Order of two Bloch levels at H in a body-centred cubic lattice with space group Im3̄m

A particle in the infinite continuum has H = −∇² + V, with

V = 0.6 C₁
C₁ = cos(x + y) + cos(x − y) + cyclic

Lengths are in units of a/2π and energies of (2πħ/a)²/2m, for a cube of side a. Reciprocal vectors G = (h, j, l) have integer entries with h + j + l even, and |G|² = h² + j² + l².

At Bloch vector k = (1, 0, 0), sector A is even under (x, y, z) → (−x, y, z), (−y, −x, z) and (−z, −x, y). Sector B is even under (−x, y, z) and (x, −y, −z), and odd under (−z, y, −x). Bound their lowest levels, E_A and E_B, and Δ = E_B − E_A. “+ cyclic” adds the two images, under x → y → z → x, of all the terms before it in its sum.

Bounds are rounded outwards (lower ones down, upper ones up). Percentages, and bounds on Δ for this V, come from the printed numbers.

Term by term V ≥ −(0.6×6) = −3.6, and subdividing the cell proves V ≥ v = −1.21.

Sector A has symmetrized waves of kinetic energy 1, 3, 5, …, of which four are needed.

function | kinetic energy t | mean square
f₁ = cos x + cos y + cos z | 1 | 3/2
f₂ = cos x cos y cos z | 3 | 1/8
f₃ = cos 2x cos y + cos 2x cos z + cyclic | 5 | 3/2
f₄ = cos 2x cos 2y cos z + cyclic | 9 | 3/8

C₁f₁ = 2 f₁ + 6 f₂ + f₃
Vf₁ = 1.2 f₁ + 3.6 f₂ + 0.6 f₃
C₁f₂ = (1/2) f₁ + (1/2) f₃ + (1/2) f₄
Vf₂ = 0.3 f₁ + 0.3 f₃ + 0.3 f₄

So f₁ has energy θ = 1 + 1.2 = 2.2, and squared couplings (after normalization) w₂ = 3.6²/12 = 1.08 and w₃ = 0.6² = 0.36. Orthogonal to f₁ and f₂, H ≥ t + v ≥ 5 − 1.21 = 3.79. So E = 1.46 is a lower bound if the Schur complement of H − E on f₁ and f₂ is nonnegative. Each other function lowers that by at most the product of its couplings over t + v − E, which leaves 3/2 × [[a, b], [b, c]], with
a = 0.74 − 0.36/2.33 ≥ 0.585
c = 77/600 − 0.09/2.33 − 0.0225/6.33 ≥ 0.086
|b| = |0.3 − 0.18/2.33| ≤ 0.223
As a > 0 and ac ≥ b², E_A ≥ 1.46. From above, f₁ + u f₂ has energy (2.2 + 0.6 u + 0.25 u²)/(1 + (1/12) u²), and u = −2.4 gives E_A ≤ 1.49.

Sector B starts at t = 1, 5, 5, …, of which eight are needed.

function | t | mean square
g₁ = cos x − cos z | 1 | 1
g₂ = cos 2x cos y − cos y cos 2z | 5 | 1/2
g₃ = cos 2x cos z − cos x cos 2z | 5 | 1/2
g₄ = cos x cos 2y − cos 2y cos z | 5 | 1/2
g₅ = cos 3x − cos 3z | 9 | 1
g₆ = cos 2x cos 2y cos z − cos x cos 2y cos 2z | 9 | 1/4
g₇ = cos 3x cos y cos z − cos x cos y cos 3z | 11 | 1/4
g₈ = cos 3x cos 2y − cos 2y cos 3z | 13 | 1/2

C₁g₁ = −g₁ + g₂ + g₃
Vg₁ = −0.6 g₁ + 0.6 g₂ + 0.6 g₃
C₁g₂ = (1/2) g₁ + g₃ + (1/2) g₄ + (1/2) g₅ + g₆ + g₇ + (1/2) g₈
Vg₂ = 0.3 g₁ + 0.6 g₃ + 0.3 g₄ + 0.3 g₅ + 0.6 g₆ + 0.6 g₇ + 0.3 g₈

Here θ = 1 − 0.6 = 0.4, and w₂ = 0.6²/2 = 0.18 and w₃ = 0.6²/2 = 0.18. Keeping g₁ and g₂, with E = 0.32 below 5 − 1.21:
a = 0.08 − 0.18/3.47 ≥ 0.0281
c = 2.34 − 0.225/3.47 − 0.18/7.47 − 0.09/9.47 − 0.045/11.47 ≥ 2.2376
|b| = |0.3 − 0.18/3.47| ≤ 0.2482
As a > 0 and ac ≥ b², E_B ≥ 0.32. From above, g₁ + u g₂ has energy (0.4 + 0.6 u + 2.5 u²)/(1 + 0.5 u²), and u = −0.13 gives E_B ≤ 0.362.

So far −1.17 ≤ Δ ≤ −1.098, which already puts B lower. Now let P project on a sector's n functions of least kinetic energy, listed above or not. Ritz's upper bound ignores the rest. Schur's lower bound keeps the couplings to them, but lowers V to −1.21 among them. Aronszajn's lowers W = V + 1.21 ≥ 0 to WP(PWP)⁻¹PW, and also bounds the second level, which Temple's inequality needs.

sector | n | Ritz (upper) | Schur | Aronszajn | Temple | (upper − best lower)/splitting | time
A | 1 | 2.20 | 0.88 | 1.15 | 0.18 | 92% | 4 ms
A | 3 | 1.485 | 1.470 | 1.471 | 1.435 | 1.2% | 4 ms
A | 7 | 1.473797 | 1.473760 | 1.473761 | 1.473483 | 0.0031% | 4 ms
A | 17 | 1.47376505 | 1.47376504 | 1.47376504 | 1.47376503 | 8.7×10⁻⁷% | 4 ms
B | 1 | 0.400 | 0.296 | 0.311 | 0.293 | 7.8% | 3 ms
B | 4 | 0.3295 | 0.3280 | 0.3281 | 0.3262 | 0.12% | 3 ms
B | 10 | 0.3283105 | 0.3283037 | 0.3283041 | 0.3282823 | 0.00056% | 3 ms

Hence −1.14546095 ≤ Δ ≤ −1.14545454, and B is lower. Among all the levels at this k (uncertified), E_A is band 6 and E_B is shared by bands 1 and 2.

First-order perturbation theory gives Δ = −1.8. Second order gives 2.2 − 1.08/2 − 0.36/4 ≈ 1.570 for A, which is provably too high, by about 8.4% of |Δ|. For B it gives 0.4 − 0.36/4 ≈ 0.310, which is provably too low, by about 1.6% of |Δ|.

With λV in place of V, the two unrounded second-order sums predict Δ ≈ −1.8 λ + 0.54 λ².

λ | predicted | certified Δ
−1 | 2.34 | [2.16, 2.17]
0.25 | −0.416 | [−0.414, −0.413]
0.5 | −0.765 | [−0.744, −0.743]
1 | −1.26 | [−1.15, −1.14]
2 | −1.44 | [−1.38, −1.37]
4 | 1.44 | [−1.39, −1.38]